Lower bounds from spin-reflection positivity for a 14-site piece of the square lattice in the attractive Hubbard model

The sites, with one orbital each, lie on a square grid:

 1   2
 3   4   5   6   7
 8   9  10  11  12
            13  14

The 19 nearest-neighbour bonds are 1–2, 3–4–5–6–7, 8–9–10–11–12, 13–14, 1–3, 2–4, 3–8, 4–9, 5–10, 6–11, 7–12, 11–13 and 12–14. The Hamiltonian is H = −Σ tᵢⱼhᵢⱼ + U Σ nᵢ↑nᵢ↓, where hᵢⱼ = Σσ (c†ᵢσ cⱼσ + h.c.) hops along a bond. The hopping tᵢⱼ is −0.3 on the diagonals 1–4, 2–3, 2–5, 3–9, 4–8, 4–10, 5–9, 5–11, 6–10, 6–12, 7–11, 10–13, 11–14 and 12–13, and 1 on the other bonds, with U = −4.

E(N) is the lowest energy of this finite lattice model with N electrons. We certify E(6) and its even neighbours.

Bounds are rounded outwards (lower ones down, upper ones up), unless marked ≈. Differences and percentages come from the printed numbers, and errors marked < are rounded up.

Every multiplet of 6 electrons has a state with three of each spin. Its amplitudes form a 364×364 matrix W, indexed by the up and down occupations a and b. H acts as L(W) = TW + WT + D∘W, where T is the one-body operator for three spinless fermions, ∘ multiplies entries and D(a, b) = −4a·b. So D is minus a Gram matrix.

Replacing a Hermitian W by |W| can't raise that term and changes no other, so some lowest state has W₀ ⪰ 0 (Lieb). If W ≻ 0 and L(W) ⪰ eW, then E(6) tr(W₀W) = tr(W₀L(W)) ≥ e tr(W₀W). This matrix form of Barta's bound needs only 364×364 factorizations for 132,496 amplitudes. The one-electron levels are −2.285, −1.994, −1.503, −1.333, −0.918, −0.845, −0.715, −0.334, 0.052, 0.819, 1.138, 1.494, 2.851 and 3.575. W = 1 has L(W) = 2T − 12, so the lowest three give e ≈ 2×(−5.782) − 12 = −23.564. The best determinant found gives −16.23963 and a converged Lanczos vector −17.42681. Errors below are measured from the latter, as shares of the correlation energy between the two, 1.18718.

The matrix exp(−βT) is a number-projected BCS state, and multiplying its entries by exp(−gD), a Gutzwiller factor, keeps it positive. With tr W² = 1 and δ = 10⁻⁷ added to the diagonal, the largest e and the Rayleigh quotient bracket E(6) (a dash is below −100):

β | g = 0 | g = 0.05 | g = 0.1 | g = 0.2 | g = 0.3
0.3 | [−19.2, −16.52] | [−19.7, −16.2] | [−20.2, −15.7] | [−21.1, −14.8] | [−21.8, −14.0]
0.5 | [−51, −16.87] | [−19.1, −16.92] | [−19.0, −16.70] | [−20.0, −15.8] | [−20.9, −14.8]
0.7 | [–, −16.72] | [−30, −17.06] | [−18.17, −17.08] | [−19.2, −16.43] | [−20.2, −15.4]
1.5 | [–, −15.7] | [−49, −16.55] | [−26.5, −17.02] | [−19.3, −17.07] | [−19.0, −16.3]
3 | [–, −14.9] | [−60, −15.7] | [−35, −16.3] | [−24.4, −16.86] | [−21.8, −16.45]
10 | [–, −14.4] | [−84, −15.1] | [−56, −15.8] | [−37, −16.46] | [−30, −16.2]

The best lower bound here, at β = 0.7 and g = 0.1, errs by 63%, and the best upper bound, at the same point, by 29%. Lanczos vectors grown from W = 1 needn't be positive, so δ is tuned for their lower bounds.

steps | least eigenvalue of W | δ | E(6) ≥ | error | E(6) ≤ | error
4 | −0.02 | 0.03 | −19.26 | 154% | −16.804 | 52%
8 | −0.004 | 0.03 | −18.38 | 80% | −17.314 | 9.5%
12 | −0.002 | 0.03 | −19.97 | 214% | −17.410 | 1.4%
16 | −3×10⁻⁴ | 0.003 | −19.01 | 133% | −17.4243 | 0.21%
24 | 8×10⁻⁵ | 3×10⁻⁴ | −17.57 | 12% | −17.42677 | 0.0034%
32 | 8×10⁻⁵ | 3×10⁻⁵ | −17.456 | 2.5% | −17.42681 | <0.0009%

After 108 Lanczos steps, W's eigenvalues begin 0.466, 0.423, 0.256, 0.221 and 0.205. With δ = 10⁻⁹ it proves −17.42683 ≤ E(6) ≤ −17.42681, in 0.8 s. Other sectors go the same way.

N | size of W | free electrons | E(N) ≥ | E(N) ≤ | E(N) − E(N − 2)
2 | 14 | −4.570 | −6.0625 | −6.0624 | –
4 | 91 | −8.558 | −11.9485 | −11.9483 | [−5.8861, −5.8858]
6 | 364 | −11.564 | −17.4269 | −17.4268 | [−5.4786, −5.4783]
8 | 1001 | −14.230 | −22.7371 | −22.7370 | [−5.3103, −5.3101]

So at N = 6 the next pair costs 0.1680 to 0.1685 more than the last, against 0.340 for free electrons.